Casimir bounds for a Heisenberg magnet on an infinite two-leg ladder

Site i has spin sᵢ and spin vector Sᵢ (ħ = 1). H is the sum of h over all shifts of the site numbers by multiples of 2. Enclose the ground-state energy per cell, e₀, for
  (a) h = S₁·S₂ + 3S₁·S₃ + S₂·S₄, with all spins 3/2
  (b) h = S₁·S₂ + S₁·S₃ + S₂·S₄, with all spins 1/2
  (c) h = 2S₁·S₂ + 3S₁·S₃ + 2S₂·S₄, with all spins 3/2
  (d) h = S₁·S₂ + S₁·S₃ + S₂·S₄, with all spins 5/2

(a) Giving each term its own lowest eigenvalue, e₀ ≥ −75/4. Larger blocks can do better, and the addition of angular momenta solves some of them. Translates of a term count as the same term.

If the spins of two groups of sites add up to p ≥ q, the scalar product of their spin vectors is at least −q(p + 1). Allowing stars (a site with some of its neighbours), write h as the sum of the left sides in
  (1/2)S₃·(S₁ + S₅) ≥ −(1/2)·(3/2)·4 = −3
  S₃·(S₁ + S₄ + S₅) ≥ −(3/2)·(11/2) = −33/4
  (1/2)S₄·(S₂ + S₆) ≥ −3
The shared terms add up: (1/2)·2 + 1·2 = 3 for S₁·S₃; (1/2)·2 = 1 for S₂·S₄. So e₀ ≥ −57/4 = −14.25. Allowing bipartite blocks (two groups with every bond between them) gains nothing.

For an upper bound, take the state, repeated every four sites, with
  S₁ᶻ = S₄ᶻ = −3/2, S₂ᶻ = S₃ᶻ = 3/2
A bond between separate factors of the state gives ⟨Sᵢᶻ⟩⟨Sⱼᶻ⟩. Two cells give e₀ ≤ [(−3/2)·(3/2) + 3·(−3/2)·(3/2) + (3/2)·(−3/2) + (3/2)·(−3/2) + 3·(3/2)·(−3/2) + (−3/2)·(3/2)]/2 = −45/4 = −11.25.

Hence −14.25 ≤ e₀ ≤ −11.25, a gap of 27% of the trial energy's depth below the spectrum's mean (at 0). A ring of 6 sites, which the trial state does not fit, gives −9.148 (uncertified).

(b) Term by term, e₀ ≥ −9/4.

Allowing stars, write h as the sum of the left sides in
  (1/2)S₃·(S₁ + S₄ + S₅) ≥ −(1/2)·(1/2)·(5/2) = −5/8
  (1/2)S₄·(S₂ + S₃ + S₆) ≥ −5/8
Here (1/2)·2 = 1 for S₁·S₃, S₂·S₄; 1/2 + 1/2 = 1 for S₁·S₂. So e₀ ≥ −5/4 = −1.25. Allowing bipartite blocks gains nothing.

For an upper bound, take the state, repeated every four sites, with
  S₄ + S₅ (spin 1) and S₃ + S₆ (spin 1) coupled to spin 0, with scalar product −2
In a group of sites at its largest spin p, Sᵢ acts as sᵢ/p times the group's spin, and an inner bond gives sᵢsⱼ. Two cells give e₀ ≤ [−1/2 − 1/2 − 1/2 − 1/2]/2 = −1.

Hence −1.25 ≤ e₀ ≤ −1, a gap of 25% of the trial energy's depth below the spectrum's mean (at 0). A ring of 12 sites gives −1.169 (uncertified).

(c) Term by term, e₀ ≥ −105/4.

Allowing stars, write h as the sum of the left sides in
  (3/2)S₃·(S₁ + S₄ + S₅) ≥ −(3/2)·(3/2)·(11/2) = −99/8
  (1/2)S₄·(S₂ + S₆) ≥ −(1/2)·(3/2)·4 = −3
  (1/2)S₄·(S₂ + S₃ + S₆) ≥ −(1/2)·(3/2)·(11/2) = −33/8
Here (3/2)·2 = 3 for S₁·S₃; 3/2 + 1/2 = 2 for S₁·S₂; (1/2)·2 + (1/2)·2 = 2 for S₂·S₄. So e₀ ≥ −39/2 = −19.5. Allowing bipartite blocks gains nothing.

For an upper bound, take the state, repeated every four sites, with
  S₁ᶻ = S₄ᶻ = 3/2, S₂ᶻ = S₃ᶻ = −3/2
Two cells give e₀ ≤ [2·(3/2)·(−3/2) + 3·(3/2)·(−3/2) + 2·(−3/2)·(3/2) + 2·(−3/2)·(3/2) + 3·(−3/2)·(3/2) + 2·(3/2)·(−3/2)]/2 = −63/4 = −15.75.

Hence −19.5 ≤ e₀ ≤ −15.75, a gap of 24% of the trial energy's depth below the spectrum's mean (at 0). A ring of 6 sites, which the trial state does not fit, gives −13.562.

(d) Term by term, e₀ ≥ −105/4.

Allowing stars, write h as the sum of the left sides in
  (1/2)S₃·(S₁ + S₄ + S₅) ≥ −(1/2)·(5/2)·(17/2) = −85/8
  (1/2)S₄·(S₂ + S₃ + S₆) ≥ −85/8
Here (1/2)·2 = 1 for S₁·S₃, S₂·S₄; 1/2 + 1/2 = 1 for S₁·S₂. So e₀ ≥ −85/4 = −21.25. Allowing bipartite blocks gains nothing.

For an upper bound, take the state, repeated every four sites, with
  S₁ᶻ = S₄ᶻ = −5/2, S₂ᶻ = S₃ᶻ = 5/2
Two cells give e₀ ≤ [(−5/2)·(5/2) + (−5/2)·(5/2) + (5/2)·(−5/2) + (5/2)·(−5/2) + (5/2)·(−5/2) + (−5/2)·(5/2)]/2 = −75/4 = −18.75.

Hence −21.25 ≤ e₀ ≤ −18.75, a gap of 13% of the trial energy's depth below the spectrum's mean (at 0).